Choosing N-representability conditions beyond P, Q and G: 10 electrons in 7 orbitals of the anion [CH2-]SN=O

The anion CH₂NOS⁻ (SMILES [CH2-]SN=O). Bond lengths in Å: S–N 1.64; N–O 1.27. We keep 10 electrons in 7 localized RHF/6-31G orbitals, and freeze the other 30. Filled in the mean field: 1 = σ(N–O), 2 = s(O), 3 = π(N–O), 4 = p(O), 5 = sp(C). Empty: 6 = π*(S–N–O), 7 = σ*(N–O).

H = Σ h_pq E_pq + ½ Σ (pq|rs)(E_pq E_rs − δ_qr E_ps), where E_pq = a_p†a_q + b_p†b_q, and a and b annihilate up and down electrons. Our bounds are for this finite model, defined by these rounded integrals, with h_pq = h_qp, (pq|rs) = (qp|rs) = (rs|pq) and all others zero. Repulsion integrals under 10 were replaced by their mean field. All energies are in millihartree.
h11 = −5548, h22 = −5465, h33 = −4715, h44 = −5064, h55 = −1915, h66 = −3508, h77 = −4324, h12 = −430, h14 = −10, h15 = −2, h17 = 737, h23 = −2, h25 = 6, h27 = 126, h34 = −2, h35 = 58, h36 = −719, h45 = 7, h56 = 445, h57 = −90, h67 = 1
(11|11) = 841, (11|22) = 551, (11|33) = 600, (11|44) = 610, (11|55) = 181, (11|66) = 521, (11|77) = 767, (22|22) = 849, (22|33) = 614, (22|44) = 736, (22|55) = 142, (22|66) = 407, (22|77) = 583, (33|33) = 593, (33|44) = 596, (33|55) = 166, (33|66) = 458, (33|77) = 589, (44|44) = 769, (44|55) = 151, (44|66) = 413, (44|77) = 609, (55|55) = 537, (55|66) = 230, (55|77) = 184, (66|66) = 489, (66|77) = 526, (77|77) = 755
(12|12) = 28, (13|13) = 53, (14|14) = 43, (16|16) = 23, (17|17) = 207, (23|23) = 91, (24|24) = 132, (26|26) = 40, (27|27) = 60, (34|34) = 28, (36|36) = 135, (37|37) = 28, (46|46) = 10, (47|47) = 31, (56|56) = 40, (67|67) = 31
(11|12) = 43, (11|17) = −19, (11|27) = −85, (11|36) = 29, (11|56) = −84, (11|57) = 13, (22|17) = −171, (22|27) = 63, (22|35) = −30, (22|36) = 191, (22|56) = −61, (22|57) = 13, (33|12) = 30, (33|17) = −83, (33|27) = −26, (33|36) = 102, (33|56) = −71, (33|57) = 11, (44|12) = 38, (44|17) = −165, (44|27) = −11, (44|35) = −22, (44|36) = 157, (44|56) = −61, (44|57) = 13, (55|17) = 22, (55|27) = −12, (55|36) = −31, (55|56) = 83, (55|57) = −10, (66|17) = 48, (66|27) = −41, (66|35) = 18, (66|36) = −36, (66|56) = −65, (77|12) = 26, (77|17) = −26, (77|27) = −62, (77|36) = 35, (77|56) = −85, (77|57) = 13
(12|17) = −33, (12|27) = −32, (12|36) = 16, (13|23) = 35, (13|26) = 25, (13|37) = −13, (13|67) = −35, (14|24) = 43, (14|47) = −31, (16|23) = 11, (16|37) = −22, (16|67) = 11, (17|27) = −17, (17|35) = 28, (17|36) = −130, (17|56) = −10, (23|25) = −12, (23|26) = 59, (23|37) = −18, (23|67) = −14, (24|47) = −27, (26|67) = −14, (27|36) = 22, (34|46) = 16, (35|36) = −29

How cheaply can we bound the energy E of the lowest singlet to within 0.15? The variational 2-RDM (two-electron reduced density matrix) lower bound, or bootstrap, is a semidefinite program. Its unknowns are the one- and two-body moments (expectation values), and it minimizes ⟨H⟩ under conditions that the true state meets. The moments that it finds, the minimizer, need not be those of any state. They can be taken real, and averaged over spin rotations. We start with the sum rules ⟨N⟩ = 10, ⟨E_pq N⟩ = 10⟨E_pq⟩ and ⟨S²⟩ = 0, and with ⟨O†O⟩ ≥ 0 for every O that removes two electrons (the P condition), adds two (Q) or moves one (G). At each step we try further conditions, going on to larger ones, up to a limit, if none gains much. We shortlist them by their results, and from that list keep the cheapest that meets the target, or else the cheapest that gains at least two thirds as much as the best.

For orbital 1, say, α1 = a1†a1, β1 = b1†b1, α1′ = 1 − α1, n1 = E11, m1 = 2 − n1, S1 is its spin, and z1 and s1 project on zero and single occupation. A configuration lists the number of electrons in each orbital. The upper bound comes from a trial state, here the lowest singlet eigenvector, at −25260.780. Its main configurations, with their weights rounded down, are 2222200 94.0%, 2202220 2.3%, 1212211 1.4%, 2212210 0.94%, 0222202 0.55%, 2112211 0.15%. Numbers are computed in floating point unless they are called proved. Proved bounds are rounded outwards. Unproved energies and gains can be off by 1 in their last digit, as we round them so that they add up. Working uses the printed numbers, an expectation value given without working uses the unrounded moments, and a 0 may be a small number rounded.

Step 1. P, Q and G give −25263.621, which leaves a gap of 2.841. We show a few of the moments, rounded, in units of 10⁻⁵. We mostly pick ones that differ a lot from the trial state's, or that a test below depends on.
moment | meaning | trial state | minimizer
m3 | holes in π(N–O) | 7463 | 7973
n6 | electrons in π*(S–N–O) | 7920 | 8563
z4 | p(O) empty | 34 | 64
n6n7 | electrons in π*(S–N–O) times electrons in σ*(N–O) | 1900 | 2702
S1·S4 | spin correlation of σ(N–O) and p(O) | 0 | 16
E71² | a pair from σ(N–O) to σ*(N–O) | −15138 | −16058
E71E63 | electrons from σ(N–O) to σ*(N–O) and from π(N–O) to π*(S–N–O) | 21702 | 22737
Against the trial state, the minimizer changes the terms of H that move no electrons by +5.76. Among the others, it saves most on moving two electrons from σ(N–O) and π(N–O) to π*(S–N–O) and σ*(N–O) (−2.96), then a pair from σ(N–O) to σ*(N–O) (−1.90), then an electron from π(N–O) to π*(S–N–O) (−1.55).

To find the numbered tests, we scan thousands of simple inequalities at the minimizer, and pick a few that it breaks, favouring short ones with a large estimated gain.

(1) The spin of σ(N–O) can couple to p(O) only while that holds one electron, and S1·S4 is −¾ in a singlet and ¼ in a triplet. So S1·S4 ≤ ¼ s4.
⟨¼ s4 − S1·S4⟩ = ¼(19) − 16 = −11.25, which is impossible. The trial state gives 0.2.

Erdahl's T1 condition is ⟨O†O + OO†⟩ ≥ 0 for any sum O of products of three annihilators. The three-body terms cancel. T2 is like T1, but for products of a creator followed by two annihilators. T2′ extends T2 by letting each of its two squares add its own single annihilators, on any of the same orbitals, to O. Braces limit O to some orbitals. Three sets in braces give the orbitals for each of O's three factors. Doublet or quartet limits O to that spin.
A condition's cost is its number of Lagrange multipliers: one for an equation or inequality, and r(r + 1)/2 for each spin block with r rows, which makes 3724 for P, Q and G. Its least eigenvalue is that of its matrix at the current minimizer, in the moments' units, with a row for each distinct product of operators. Its gain is the rise in the bound when we add it and solve again.
To search for good orbitals for a type of condition, we estimate the gains of many choices, solve with up to three of the most promising, and list the best. Other candidates may just take the orbitals of a numbered test. In all we solve with 12 conditions, and list 6.
condition | cost | least eigenvalue | gain
(1) alone | 1 | – | 0.014
T1 on {1,7}{1,3,6}{3,6,7} | 181 | −152 | 0.072
T1 on {1,3,6,7} | 220 | −152 | 0.084
quartet T2 on {1,3,6,7} | 300 | −242 | 0.464
quartet T2 on {1,2,3,5,7}†{1,6,7}{3,6,7} | 465 | −193 | 0.618
T2′ on {1,2,3}†{6,7}{1,6,7} | 640 | −112 | 0.436
We keep quartet T2 on {1,3,6,7}, and the gap falls to 2.377.

Step 2.
moment | meaning | trial state | minimizer
n6 | electrons in π*(S–N–O) | 7920 | 8512
z4 | p(O) empty | 34 | 54
S4·S6 | spin correlation of p(O) and π*(S–N–O) | 0 | −60
E71² | a pair from σ(N–O) to σ*(N–O) | −15138 | −15816
E71E63 | electrons from σ(N–O) to σ*(N–O) and from π(N–O) to π*(S–N–O) | 21702 | 22488

(2) X = β4′ + α6 − α4′ takes integer values, so X(X − 1) ≥ 0.
⟨½X(X − 1)⟩ = ⟨α4′ − α4′β4′ − α4′α6 + β4′α6⟩ = 79 − 54 − 57 + 17 = −15, which is impossible. The trial state gives 0.3.

(3) The spin of p(O) can't pair fully with π(N–O) and π*(S–N–O) at once. They have spin j ≤ 1, and its product with a spin ½ is at least −(j + 1)/2. So S4·(S3 + S6) ≥ −s4.
⟨s4 + S3·S4 + S4·S6⟩ = 49 + (−12) + (−60) = −23, which is impossible. The trial state gives 0.4.

We can ask that a few orbitals have a positive reduced density matrix, with only the electron numbers and spins that the other orbitals can complete. Its higher moments are new unknowns, shared with any other condition on those orbitals. A density matrix has a row for each allowed state. Higher moments are chosen to make the least eigenvalue as large as possible, even where kept conditions share them.
We solve with 24 conditions, and list 12.
condition | cost | least eigenvalue | gain
(2) alone | 1 | – | 0.025
T1 on {1,2,3} | 37 | 94067 | 0.000
quartet T2 on {3,4,6} | 45 | −24 | 0.049
density matrix of {3,4,6} | 91 | −2.7 | 0.051
(3) for every choice of orbitals | 105 | – | 0.030
quartet T2 on {3,6,7}†{1,6,7}{2,6,7} | 171 | −36 | 0.096
T2′ on {3,6}†{1}{2,7} | 181 | −44 | 0.039
quartet T2 on {1,2,3,5,7}†{1,6,7}{3,6,7} | 465 | −39 | 0.217
T2′ on {1,2,6} | 606 | −15 | 0.072
T1 on {1,6,7}{1,6,7}{2,3,5,6,7} | 685 | −48 | 0.077
T1 on {1,2,3,6,7} | 875 | −42 | 0.082
quartet T2 on {1,2,3,6,7} | 1275 | −76 | 0.755
We keep quartet T2 on {1,2,3,6,7}, and the gap falls to 1.622.

Step 3. The unit is now 10⁻⁴.
moment | meaning | trial state | minimizer
m5 | holes in sp(C) | 37 | 57
n6 | electrons in π*(S–N–O) | 792 | 841
z4 | p(O) empty | 3 | 5
S4·S6 | spin correlation of p(O) and π*(S–N–O) | 0 | −4
E71E63 | electrons from σ(N–O) to σ*(N–O) and from π(N–O) to π*(S–N–O) | 2170 | 2263

(4) W = S4·S6 − S1·S4 vanishes unless p(O) has an unpaired electron. If only orbital 6 has one too, W ≥ −¾, and if only 1 has, W ≥ −¼. If both have, W is 0 in the quartet and ±½√3 in the doublets. So, rounding down, W ≥ −⅞ s4.
⟨⅞ s4 + S4·S6 − S1·S4⟩ = ⅞(2) + (−4) − 1 = −3.25, which is impossible. The trial state gives 0.1.

(5) This tests the amplitude for moving an electron from π(N–O) to π*(S–N–O) with the T2 operators u = b4†a4a6 and v = b4†a3a4, writing (u,v) for ⟨u†v + vu†⟩.
(u,u) = ⟨α4β4′α6 + α4′β4α6′⟩ = ⟨α4′ − α4′β4′ − α4′α6 + β4′α6⟩ = 6 − 5 − 6 + 3 = −2, which is already impossible
(v,v) = ⟨α3α4β4′ + α3′α4′β4⟩ = ⟨β4′ + α3′α4′ − α3′β4′ − α4′β4′⟩ = 6 + 1 − 1 − 5 = 1
(u,v) = ⟨a6†a3α4′ − a6†a3β4′⟩ = 1 − 1 = 0
For O = 2u + v, (O,O) = 4(−2) + 1 + 4(0) = −7, which is impossible. The trial state gives 0.1.

We solve with 19 conditions, and list 11.
condition | cost | least eigenvalue | gain
T2 on {4}†{4}{3,6} | 13 | −1.5 | 0.037
density matrix of {1,4,6} | 91 | −0.29 | 0.050
(4) for every choice of orbitals | 210 | – | 0.027
T1 on {1,2,4,7} | 220 | −1.6 | 0.010
density matrices of all pairs | 315 | −0.59 | 0.037
T2 on {3,4,6} | 423 | −1.5 | 0.038
quartet T2 on {1,4,7}†{1,4,6,7}{3,4,6,7} | 465 | −1.8 | 0.041
quartet T2 on {1,2,3,5,7}†{1,6,7}{3,6,7} | 465 | −1.6 | 0.027
quartet T2 on {1,3,5,6,7} | 1275 | −4.1 | 0.187
T1 on {1,7}{1,2,4,5,6}{2,4,5,6,7} | 1411 | −4.0 | 0.076
T2′ on {1,2,3,5,6}†{6,7}{3,6,7} | 1498 | −10 | 0.396
The last addition has cut the gain of quartet T2 on {1,2,3,5,7}†{1,6,7}{3,6,7} from 0.217 to 0.027. We keep T2′ on {1,2,3,5,6}†{6,7}{3,6,7}, and the gap falls to 1.226.

Step 4.
moment | meaning | trial state | minimizer
m3 | holes in π(N–O) | 746 | 764
m5 | holes in sp(C) | 37 | 45
n6 | electrons in π*(S–N–O) | 792 | 825
n6n7 | electrons in π*(S–N–O) times electrons in σ*(N–O) | 190 | 217
E71E63 | electrons from σ(N–O) to σ*(N–O) and from π(N–O) to π*(S–N–O) | 2170 | 2223
Against the trial state, the minimizer changes the terms of H that move no electrons by +3.09. Among the others, it saves most on moving two electrons from σ(N–O) and π(N–O) to π*(S–N–O) and σ*(N–O) (−1.27), then an electron from π(N–O) to π*(S–N–O) (−0.76), then a pair from σ(N–O) to σ*(N–O) (−0.72).

We solve with 26 conditions, and list 12.
condition | cost | least eigenvalue | gain
T1 on {1,2,3,4} | 220 | 9416 | 0.000
T2′ on {4,5,6}†{4}{1,6,7} | 451 | −1.3 | 0.013
density matrix of {1,2,4,7} | 507 | −0.17 | 0.069
quartet T2 on {1,3,5,6,7} | 1275 | −3.1 | 0.056
T1 on {1,2,7}{3,6,7}{1,2,3,5,6} | 1602 | −2.3 | 0.006
T1 on {1,2,3,4,6,7} | 2695 | −3.6 | 0.074
T2′ on {1,3,4,6} | 2928 | −1.5 | 0.018
quartet T2 on {1,2,3,5,6,7} | 4095 | −4.6 | 0.172
T2 on {3,5,6}†{1,2,3,7}{1,5,6,7} | 4350 | −3.0 | 0.038
all of T1 | 6958 | −5.3 | 0.120
quartet T2 on {1,2,3,5,6,7}†{1,3,4,5,6,7}{2,3,4,5,6,7} | 8001 | −4.7 | 0.178
T2′ on {1,2,3,5,6,7}†{6,7}{1,2,3,5,6,7} | 10263 | −10 | 0.413
We keep T2′ on {1,2,3,5,6,7}†{6,7}{1,2,3,5,6,7}, and the gap falls to 0.813.

Step 5.
moment | meaning | trial state | minimizer
m1 | holes in σ(N–O) | 280 | 291
n6 | electrons in π*(S–N–O) | 792 | 814
m4n6 | holes in p(O) times electrons in π*(S–N–O) | 2 | 12
E71² | a pair from σ(N–O) to σ*(N–O) | −1514 | −1541
E71E63 | electrons from σ(N–O) to σ*(N–O) and from π(N–O) to π*(S–N–O) | 2170 | 2217

condition | cost | least eigenvalue | gain
density matrices of {1,2,4,7} and {1,4,6,7} | 1014 | −0.19 | 0.106
all of T1 | 6958 | −3.3 | 0.065
T2′ on {1,2,3,6,7} | 10455 | −4.7 | 0.180
quartet T2 | 10878 | −2.2 | 0.052
T2′ on {1,2,3,4,6,7}†{1,6,7}{1,2,3,4,5,6,7} | 26673 | −7.3 | 0.256
all of T2 | 69874 | −7.6 | 0.641
We keep all of T2, and the gap falls to 0.172.

We stop here, as the conditions have grown too costly.

These five additions cost 83210, and fall short of the target. Leaving out each addition in turn would lose 0.000, 0.000, 0.000, 0.000 and 0.641. For comparison, P, Q and G would leave 1.862 with all of T1 at a cost of 6958, or 0.172 with all of T2′ at a cost of 74781.

For the conditions that we kept, the Lagrange multipliers write H as a constant plus terms with nonnegative expectation values (a sum-of-squares certificate, too long to print). Rounding them and the trial state, checking in exact arithmetic and rounding the result outwards proves −25260.953 ≤ E ≤ −25260.780.
Evaluating the certificate in the trial state shows where the remaining gap is, rounded so as to add up: 0.005 in Q, 0.007 in G and 0.160 in all of T2. The other conditions have under 0.001 each.